Raising a 2-RDM bound without knowing the answer: 5 electrons in 8 orbitals of Al₃²⁺ as a straight chain with spacing 3.05 Å

Al₃²⁺, as a straight chain with spacing 3.05 Å. It lies along z. We keep 5 electrons in 8 delocalized ROHF/def2-SVP orbitals of the doublet, named by their main parts, and freeze the other 32. Filled in the mean field: 1 = s(Al1) − s(Al3), 2 = s(Al1) + s(Al3). Half filled: 3 = px(Al2). Empty: 4 = py(Al1) − py(Al3), 5 = py(Al1) + py(Al3), 6 = px(Al1), 7 = pz(Al1) + pz(Al3), 8 = pz(Al1) − pz(Al3).

H = Σ h_pq E_pq + ½ Σ (pq|rs)(E_pq E_rs − δ_qr E_ps), where E_pq = a_p†a_q + b_p†b_q, and a and b annihilate up and down electrons. Our bounds are for this finite model, defined by these rounded integrals, with h_pq = h_qp, (pq|rs) = (qp|rs) = (rs|pq) and all others zero. Repulsion integrals under 3 were replaced by their mean field. All energies are in millihartree.
h11 = −1483, h22 = −1453, h33 = −1196, h44 = −1182, h55 = −1175, h66 = −1164, h77 = −1162, h88 = −1167, h17 = −71, h28 = −59, h36 = −20
(11|11) = 229, (11|22) = 228, (11|33) = 178, (11|44) = 203, (11|55) = 203, (11|66) = 201, (11|77) = 207, (11|88) = 207, (22|22) = 230, (22|33) = 165, (22|44) = 205, (22|55) = 206, (22|66) = 202, (22|77) = 210, (22|88) = 207, (33|33) = 261, (33|44) = 155, (33|55) = 154, (33|66) = 171, (33|77) = 153, (33|88) = 175, (44|44) = 199, (44|55) = 199, (44|66) = 179, (44|77) = 184, (44|88) = 183, (55|55) = 200, (55|66) = 180, (55|77) = 185, (55|88) = 183, (66|66) = 291, (66|77) = 182, (66|88) = 183, (77|77) = 210, (77|88) = 203, (88|88) = 203
(12|12) = 135, (13|13) = 8, (14|14) = 33, (15|15) = 31, (16|16) = 29, (17|17) = 36, (18|18) = 31, (23|23) = 6, (24|24) = 34, (25|25) = 35, (26|26) = 32, (27|27) = 36, (28|28) = 34, (36|36) = 25, (38|38) = 6, (45|45) = 116, (46|46) = 8, (47|47) = 9, (48|48) = 8, (56|56) = 8, (57|57) = 9, (58|58) = 9, (67|67) = 9, (68|68) = 9, (78|78) = 115
(11|17) = 18, (11|28) = 17, (11|36) = 7, (22|17) = 8, (22|28) = 8, (22|36) = 11, (33|17) = 28, (33|28) = 29, (33|36) = −32, (44|17) = 7, (44|28) = 8, (44|36) = 7, (55|17) = 6, (55|28) = 7, (55|36) = 8, (66|12) = 105, (66|17) = 8, (66|18) = 5, (66|27) = −14, (66|28) = 8, (66|36) = 37, (66|45) = 89, (66|78) = 89, (77|17) = −3, (77|28) = −4, (77|36) = 8, (88|17) = 7, (88|28) = 6
(12|18) = 12, (12|27) = −11, (12|36) = 34, (12|45) = 116, (12|78) = 116, (13|16) = 8, (13|26) = 10, (13|37) = 3, (14|25) = 34, (15|24) = 32, (16|23) = 9, (16|26) = 30, (17|28) = 35, (17|36) = −4, (18|27) = 31, (18|36) = 5, (18|45) = 7, (23|26) = 9, (24|57) = −3, (26|67) = −3, (27|45) = −14, (27|78) = −21, (28|36) = −4, (34|56) = 3, (36|45) = 29, (36|78) = 28, (37|68) = 3, (45|78) = 98, (46|56) = 8, (47|58) = 9, (48|57) = 9, (67|68) = 8

We want a good lower bound on the energy E of the lowest doublet, and will compare with a trial state only at the end. The variational 2-RDM (two-electron reduced density matrix) lower bound, or bootstrap, is a semidefinite program. Its unknowns are the one- and two-body moments (expectation values), and it minimizes ⟨H⟩ under conditions that the true state meets. The moments that it finds, the minimizer, need not be those of any state. They can be taken real, and averaged over spin rotations and the changes of orbitals' signs that leave H unchanged. For an open shell, averaging over rotations makes the program smaller but the bound weaker. We start with the sum rules ⟨N⟩ = 5, ⟨E_pq N⟩ = 5⟨E_pq⟩ and ⟨S²⟩ = ¾, and with ⟨O†O⟩ ≥ 0 for every O that removes two electrons (the P condition), adds two (Q) or moves one (G). At each step we try further conditions, going on to larger ones, up to a limit, if none gains much. We shortlist them by their results, and from that list keep the cheapest that gains at least three quarters as much as the best.

For orbital 1, say, α1 = a1†a1, β1 = b1†b1, α1′ = 1 − α1, n1 = E11, m1 = 2 − n1, q1 = n1 − 1, S1 is its spin, and s1 projects on single occupation. Numbers are computed in floating point unless they are called proved. Proved bounds are rounded outwards. Unproved energies and gains can be off by 1 in their last digit, as we round them so that they add up. Working uses the printed numbers, an expectation value given without working uses the unrounded moments, and a 0 may be a small number rounded.

Step 1. P, Q and G give −5338.665. We show a few of the moments, rounded, in units of 10⁻⁴.
moment | meaning | minimizer
m2 | holes in orbital 2 | 815
m1 | holes in orbital 1 | 760
n4 | electrons in orbital 4 | 405
m1m2 | holes in orbital 1 times holes in orbital 2 | 854
m1n7 | holes in orbital 1 times electrons in orbital 7 | 581
m2n4 | holes in orbital 2 times electrons in orbital 4 | 555
S1·S2 | spin correlation of orbital 1 and orbital 2 | −168
S4·S5 | spin correlation of orbital 4 and orbital 5 | −126
S2·S3 | spin correlation of orbital 2 and px(Al2) | 90
E41E52 | electrons from orbital 1 to orbital 4 and from orbital 2 to orbital 5 | −1681
E71E82 | electrons from orbital 1 to orbital 7 and from orbital 2 to orbital 8 | −1606
E42² | a pair from orbital 2 to orbital 4 | −1525

Erdahl's T1 condition is ⟨O†O + OO†⟩ ≥ 0 for any sum O of products of three annihilators. The three-body terms cancel. T2 is like T1, but for products of a creator followed by two annihilators. The negative eigenvalues of the whole T1 matrix, over spin orbitals, add up to −789 in those units, with most weight on products of the orbitals 128 (13%), 127 (11%), 138 (10%) and 228 (8%). Those of T2 add up to −14741, led by 7†38 (2%), 2†13 (2%), 6†36 (2%) and 1†13 (2%).

To find the numbered tests, we scan thousands of simple inequalities at the minimizer, and pick a few that it breaks, favouring short ones with a large estimated gain.

(1) X = β1′ + β2′ + β3 − α1′ − α2′ takes integer values, so X(X − 1) ≥ 0.
⟨½X(X − 1)⟩ = ⟨α1′ + α2′ − α1′β1′ + α1′α2′ − β1′α2′ − α1′β2′ + β1′β2′ − α1′β3 + β1′β3 − α2′β2′ − α2′β3 + β2′β3⟩ = 380 + 408 − 260 + 157 − 270 − 270 + 157 − 148 + 140 − 298 − 153 + 93 = −64, which is impossible.

(2) W = S1·S2 − S2·S3 vanishes unless orbital 2 has an unpaired electron. If only orbital 1 has one too, W ≥ −¾, and if only 3 has, W ≥ −¼. If both have, W is 0 in the quartet and ±½√3 in the doublets. So, rounding down, W ≥ −⅞ s2.
⟨⅞ s2 + S1·S2 − S2·S3⟩ = ⅞(219) + (−168) − 90 ≈ −66, which is impossible.

T2′ extends T2 by letting each of its two squares add its own single annihilators, on any of the same orbitals, to O. Braces limit O to some orbitals. Three sets in braces give the orbitals for each of O's three factors. Doublet or quartet limits O to that spin. We can ask that a few orbitals have a positive reduced density matrix, with only the electron numbers and spins that the other orbitals can complete. Its higher moments are new unknowns, shared with any other condition on those orbitals.
A condition's cost is its number of Lagrange multipliers: one for an equation or inequality, and r(r + 1)/2 for each spin block with r rows, which makes 6304 for P, Q and G. Its least eigenvalue is that of its matrix at the current minimizer, in the moments' units, with a row for each distinct product of operators. Its gain is the rise in the bound when we add it and solve again. A density matrix has a row for each allowed state. Higher moments are chosen to make the least eigenvalue as large as possible, even where kept conditions share them.
To search for good orbitals for a type of condition, we estimate the gains of many choices, solve with up to three of the most promising, and list the best. Other candidates may just take the orbitals of a numbered test. In all we solve with 17 conditions, and list 11.
condition | cost | least eigenvalue | gain
(2) alone | 1 | – | 0.035
density matrix of {1,2,3} | 104 | −10 | 0.086
(1) for every choice of orbitals | 168 | – | 0.073
T2 on {1,2}†{1,2}{3,7} | 172 | −107 | 0.132
T1 on {1,2}{4,5}{1,7,8} | 308 | −12 | 0.220
quartet T2 on {1,2,6,7,8}†{3,7,8}{6,7,8} | 465 | −75 | 0.221
quartet T1 on {1,2,4,5,6,7,8} | 630 | −9.5 | 0.153
T1 on {1,2,3,7,8} | 875 | −18 | 0.005
T2′ on {1,2,7}†{3,6}{1,2,7} | 1252 | −184 | 0.814
density matrices of {1,2,3,6} and {1,2,3,7} | 1694 | −4.3 | 1.357
quartet T2 on {2,6,7,8}†{1,3,6,7,8}{2,3,6,7,8} | 1830 | −76 | 0.365
We keep the density matrices of {1,2,3,6} and {1,2,3,7}, and the bound rises to −5337.308.

Step 2. From here on we mostly pick moments that have changed a lot, or that a test below depends on.
moment | meaning | last minimizer | minimizer
n7n8 | electrons in orbital 7 times electrons in orbital 8 | 289 | 369
S2·S3 | spin correlation of orbital 2 and px(Al2) | 90 | −1
S3·S7 | spin correlation of px(Al2) and orbital 7 | −81 | 14
E21 | an electron from orbital 1 to orbital 2 | −130 | −124
E12E87 | electrons from orbital 2 to orbital 1 and from orbital 7 to orbital 8 | −133 | −155

The negative eigenvalues of T1 add up to −441, led by 128 (17%), 228 (11%), 126 (8%) and 118 (7%). Those of T2 add up to −9885, led by 7†28 (2%), 7†38 (2%), 4†28 (2%) and 7†18 (2%).

(3) This tests the amplitude for moving a pair from orbital 7 to orbital 8 with the T2 operators u = b7†b3a8 and v = b8†b3a7, writing (u,v) for ⟨u†v + vu†⟩.
(u,u) = ⟨β3β7′α8 + β3′β7α8′⟩ = ⟨β7 − β3β7 + β3α8 − β7α8⟩ = 166 − 66 + 13 − 111 = 2
(v,v) = ⟨β3α7β8′ + β3′α7′β8⟩ = ⟨β8 + β3α7 − β3β8 − α7β8⟩ = 163 + 57 − 21 − 111 = 88
(u,v) = ⟨−a8†b8†b7a7⟩ = −49
For O = 2u + v, (O,O) = 4(2) + 88 + 4(−49) = −100, which is impossible.

Three-positivity is ⟨O†O⟩ ≥ 0 for every O with terms of degree one and three, with the three-body moments as new unknowns. The stability condition is ⟨[O†, [H, O]]⟩ ≥ 0 for every combination O of the E_pq, which keeps N and S and so can't lower the energy.
We solve with 18 conditions, and list 12.
condition | cost | least eigenvalue | gain
(3) with any coefficients | 3 | −20 | 0.009
T2 on {3,7,8} | 423 | −41 | 0.025
density matrix of {1,2,7,8} | 847 | −2.4 | 0.377
T1 on {1,2,3,4,5} | 875 | 50 | 0.000
T2′ on {1,2,7}†{3,6}{1,2,7} | 1252 | −5.3 | 0.043
stability condition | 2080 | – | 0.000
T1 on {1,2,8}{1,4,5,7,8}{2,4,5,7,8} | 2143 | −54 | 0.187
T1 on {1,2,4,5,7,8} | 2695 | −54 | 0.415
T2 on {3,6,7,8}†{6,7,8}{1,2,3,8} | 5268 | −66 | 0.261
three-positivity on {1,2,7,8} | 5732 | −82 | 0.341
T1 on {1,2,4,5,6,7,8} | 6958 | −55 | 0.466
T2′ on {3,6,7,8}†{1,2,3,6,7,8}{1,2,3,6,7,8} | 14076 | −115 | 0.567
The last addition has cut the gain of T2′ on {1,2,7}†{3,6}{1,2,7} from 0.814 to 0.043. We keep T1 on {1,2,4,5,6,7,8}, and the bound rises to −5336.842.

Step 3.
moment | meaning | last minimizer | minimizer
n8 | electrons in orbital 8 | 326 | 300
m1q3 | holes in orbital 1 times excess electrons in px(Al2) | −188 | −72
m2q3 | holes in orbital 2 times excess electrons in px(Al2) | −230 | −95
E87 | an electron from orbital 7 to orbital 8 | −15 | 0
E45E87 | electrons from orbital 5 to orbital 4 and from orbital 7 to orbital 8 | −1 | −38

The negative eigenvalues of T1 add up to −159, led by 128 (13%), 126 (11%), 125 (8%) and 127 (8%). Those of T2 add up to −7391, led by 7†38 (2%), 2†12 (2%), 4†45 (2%) and 5†34 (2%).

(4) This tests the amplitude for moving a pair from orbital 7 to orbital 8 with the T2 operators u = b7†b3a8, v = b8†b3a7, w = b7†b3a7 and x = b8†b3a8.
(u,u) = ⟨β3β7′α8 + β3′β7α8′⟩ = ⟨β7 − β3β7 + β3α8 − β7α8⟩ = 156 − 73 + 20 − 97 = 6
(v,v) = ⟨β3α7β8′ + β3′α7′β8⟩ = ⟨β8 + β3α7 − β3β8 − α7β8⟩ = 150 + 64 − 34 − 97 = 83
(w,w) = ⟨β3α7β7′ + β3′α7′β7⟩ = ⟨β7 + β3α7 − β3β7 − α7β7⟩ = 156 + 64 − 73 − 94 = 53
(x,x) = ⟨β3α8β8′ + β3′α8′β8⟩ = ⟨β8 + β3α8 − β3β8 − α8β8⟩ = 150 + 20 − 34 − 100 = 36
(u,v) = ⟨−a8†b8†b7a7⟩ = −52
(u,w) = ⟨a8†a7β3 − a8†a7β7⟩ = 2 − 2 = 0
(u,x) = ⟨b8†b7 − b8†b7β3 − b8†b7α8⟩ = 0 − (−13) − 0 = 13
(v,w) = ⟨b8†b7 − b8†b7β3 − b8†b7α7⟩ = 0 − (−13) − 2 = 11
(v,x) = ⟨a8†a7β3 − a8†a7β8⟩ = 2 − 0 = 2
(w,x) = ⟨−a7†b8†b7a8⟩ = −41
For O = 3u + 2v − w − x, (O,O) = 9(6) + 4(83) + 53 + 36 + 12(−52) − 6(0) − 6(13) − 4(11) − 4(2) + 2(−41) = −361, which is impossible.

We solve with 7 conditions, and list 6.
condition | cost | least eigenvalue | gain
density matrix of {3,7,8} | 104 | −4.8 | 0.082
(4) for every choice of orbitals | 336 | – | 0.017
stability condition | 2080 | – | 0.000
three-positivity on {3,6,7,8} | 5732 | −32 | 0.158
T2′ on {3,6,7,8}†{1,2,3,6,7,8}{1,2,3,6,7,8} | 14076 | −95 | 0.398
all of T1 | 15792 | −27 | 0.510
We keep T2′ on {3,6,7,8}†{1,2,3,6,7,8}{1,2,3,6,7,8}, and the bound rises to −5336.444.

Step 4.
moment | meaning | last minimizer | minimizer
S3·S5 | spin correlation of px(Al2) and orbital 5 | −35 | 5
S3·S7 | spin correlation of px(Al2) and orbital 7 | 13 | −49
S4·S5 | spin correlation of orbital 4 and orbital 5 | −81 | −95
E12E87 | electrons from orbital 2 to orbital 1 and from orbital 7 to orbital 8 | −164 | −229
E21E87 | electrons from orbital 1 to orbital 2 and from orbital 7 to orbital 8 | −152 | −233

The negative eigenvalues of T1 add up to −119, led by 128 (11%), 126 (10%), 125 (10%) and 127 (9%).

(5) This tests the amplitude for moving two electrons from px(Al2) and px(Al1) to orbitals 4 and 5 with the T2 operators u = b4†b3a4, v = b5†b3a5, w = b6†a4b5 and x = b6†b4a5.
(u,u) = ⟨β3α4β4′ + β3′α4′β4⟩ = ⟨β4 + β3α4 − β3β4 − α4β4⟩ = 184 + 41 − 73 − 116 = 36
(v,v) = ⟨β3α5β5′ + β3′α5′β5⟩ = ⟨β5 + β3α5 − β3β5 − α5β5⟩ = 163 + 70 − 74 − 100 = 59
(w,w) = ⟨α4β5β6′ + α4′β5′β6⟩ = ⟨β6 + α4β5 − α4β6 − β5β6⟩ = 163 + 107 − 9 − 13 = 248
(x,x) = ⟨β4α5β6′ + β4′α5′β6⟩ = ⟨β6 + β4α5 − β4β6 − α5β6⟩ = 163 + 107 − 8 − 7 = 255
(u,v) = ⟨−a4†b5†b4a5⟩ = −63
(u,w) = ⟨−b4†b5†b6b3⟩ = 56
(u,x) = 0
(v,w) = 0
(v,x) = ⟨−b4†b5†b6b3⟩ = 56
(w,x) = ⟨−a4†b5†b4a5⟩ = −63
For O = 4u + 3v − w − x, (O,O) = 16(36) + 9(59) + 248 + 255 + 24(−63) − 8(56) − 8(0) − 6(0) − 6(56) + 2(−63) = −812, which is impossible.

A triangle inequality says that the probabilities of an occupation pattern on three spin orbitals and of its opposite have a nonnegative sum.
We solve with 7 conditions, and list 6.
condition | cost | least eigenvalue | gain
density matrix of {3,4,5,6} | 847 | −2.3 | 0.178
all triangle inequalities | 1120 | 0.63 | 0.000
quartet T1 | 1596 | 0 | 0.000
T1 on {1,2,3,4,5,7,8} | 6958 | −3.3 | 0.017
all of T1 | 15792 | −21 | 0.353
three-positivity on {3,4,5,6,7} | 21330 | −46 | 0.172
We keep all of T1, and the bound rises to −5336.091.

Step 5.
moment | meaning | last minimizer | minimizer
q3 | excess electrons in px(Al2) | −171 | −226
s3 | px(Al2) singly occupied | 9786 | 9739
S4·S7 | spin correlation of orbital 4 and orbital 7 | −6 | 4
E54 | an electron from orbital 4 to orbital 5 | 0 | 5
E53E46 | electrons from px(Al2) to orbital 5 and from px(Al1) to orbital 4 | 194 | 228

The negative eigenvalues of T2 add up to −3490, led by 5†45 (3%), 4†34 (3%), 5†34 (3%) and 4†45 (2%).

(6) This tests the amplitude for moving two electrons from px(Al2) and px(Al1) to orbitals 4 and 5 with the T2 operators u = b6†b4a6, v = a5†a3a6, w = b5†b3a6 and x = α6a4.
(u,u) = ⟨β4α6β6′ + β4′α6′β6⟩ = ⟨β6 + β4α6 − β4β6 − α6β6⟩ = 160 + 8 − 9 − 129 = 30
(v,v) = ⟨α3α5′α6 + α3′α5α6′⟩ = ⟨α5 − α3α5 + α3α6 − α5α6⟩ = 166 − 67 + 69 − 12 = 156
(w,w) = ⟨β3β5′α6 + β3′β5α6′⟩ = ⟨β5 − β3β5 + β3α6 − β5α6⟩ = 166 − 67 + 75 − 7 = 167
(x,x) = ⟨α4α6 + α4′α6⟩ = ⟨α6⟩ = 160
(u,v) = ⟨a5†b4†b6a3⟩ = 47
(u,w) = ⟨−b4†b5†b6b3⟩ = 67
(u,x) = ⟨−a4†b6†b4a6⟩ = 1
(v,w) = ⟨a3†b5†b3a5⟩ = 3
(v,x) = ⟨a4†a5†a6a3⟩ = −67
(w,x) = ⟨−a4†b5†b3a6⟩ = −47
For O = 6u − 2v − 2w − x, (O,O) = 36(30) + 4(156) + 4(167) + 160 − 24(47) − 24(67) − 12(1) + 8(3) + 4(−67) + 4(−47) = −648, which is impossible.

(7) Let T = S4 + S5, the spin of orbitals 4 and 5, and R = S − T. They must couple to spin ½, so T·S = ½(S² + T² − R²) is 0 if T² = 0, and otherwise has these ranges: T² = ¾, −¼ to ¾; T² = 2, −½ to 1. So T² − T·S ≥ 0.
⟨T·R⟩ = ⟨S1·S4 + S2·S4 + S3·S4 + S4·S6 + S4·S7 + S4·S8 + S1·S5 + S2·S5 + S3·S5 + S5·S6 + S5·S7 + S5·S8⟩ = −7 + 19 + 48 + 2 + 4 + (−2) + 12 + (−13) + (−5) + 8 + (−4) + 2 = 64
With T·S = T² + T·R, ⟨T² − T·S⟩ = ⟨−T·R⟩ = −64, which is impossible.

condition | cost | least eigenvalue | gain
(7) alone | 1 | – | 0.039
(6) with any coefficients | 10 | −17 | 0.014
(7) for every choice of orbitals | 28 | – | 0.043
density matrix of {3,4,5,6} | 847 | −2.4 | 0.139
all triangle inequalities | 1120 | 2.1 | 0.000
quartet T2 on {4,5,6}†{1,3,4,5,6,7,8}{2,3,4,5,6,7,8} | 3570 | −29 | 0.029
three-positivity on {3,4,5,6,8} | 21330 | −49 | 0.137
We keep the density matrix of {3,4,5,6}, and the bound rises to −5335.952.

We stop here, as the conditions' gains have become small next to their total so far.

How much is still missing? The bound has risen by 2.713, while the sum of T2's negative eigenvalues, in units of 10⁻³, has gone from −1474 to −118. But that sum can't see what T2 itself misses, so a small one doesn't mean a small gap. To know, we need an upper bound.
A configuration lists the number of electrons in each orbital. The upper bound comes from a trial state, here the lowest doublet eigenvector, at −5334.774. Its main configurations, with their weights rounded down, are 22100000 93.1%, 11111000 1.4%, 11100011 1.2%, 11100200 0.53%, 20120000 0.42%, 20102000 0.41%. So the gap was 3.891 and is now 1.178, with 70% of it closed.

These five additions cost 39367. Leaving out each addition in turn would lose 0.626, 0.000, 0.281, 0.314 and 0.139. So T1 on {1,2,4,5,6,7,8} could now be dropped. For comparison, P, Q and G would leave 2.474 with all of T1 at a cost of 15792, or 0.051 with all of T2′ at a cost of 164856.

For the member of the multiplet with Sz = S, which S₊ annihilates, instead of the average over rotations, P, Q and G alone would cost 18200 and leave an energy gap of 1.695.

For the conditions that we kept, the Lagrange multipliers write H as a constant plus terms with nonnegative expectation values (a sum-of-squares certificate, too long to print). Rounding them and the trial state, checking in exact arithmetic and rounding the result outwards proves −5335.953 ≤ E ≤ −5334.774.
Evaluating the certificate in the trial state shows where the remaining gap is, rounded so as to add up: 0.047 in P, 0.199 in Q, 0.374 in G, 0.078 in the density matrices of {1,2,3,6} and {1,2,3,7}, 0.124 in T2′ on {3,6,7,8}†{1,2,3,6,7,8}{1,2,3,6,7,8}, 0.317 in all of T1 and 0.039 in the density matrix of {3,4,5,6}. The other condition has under 0.001.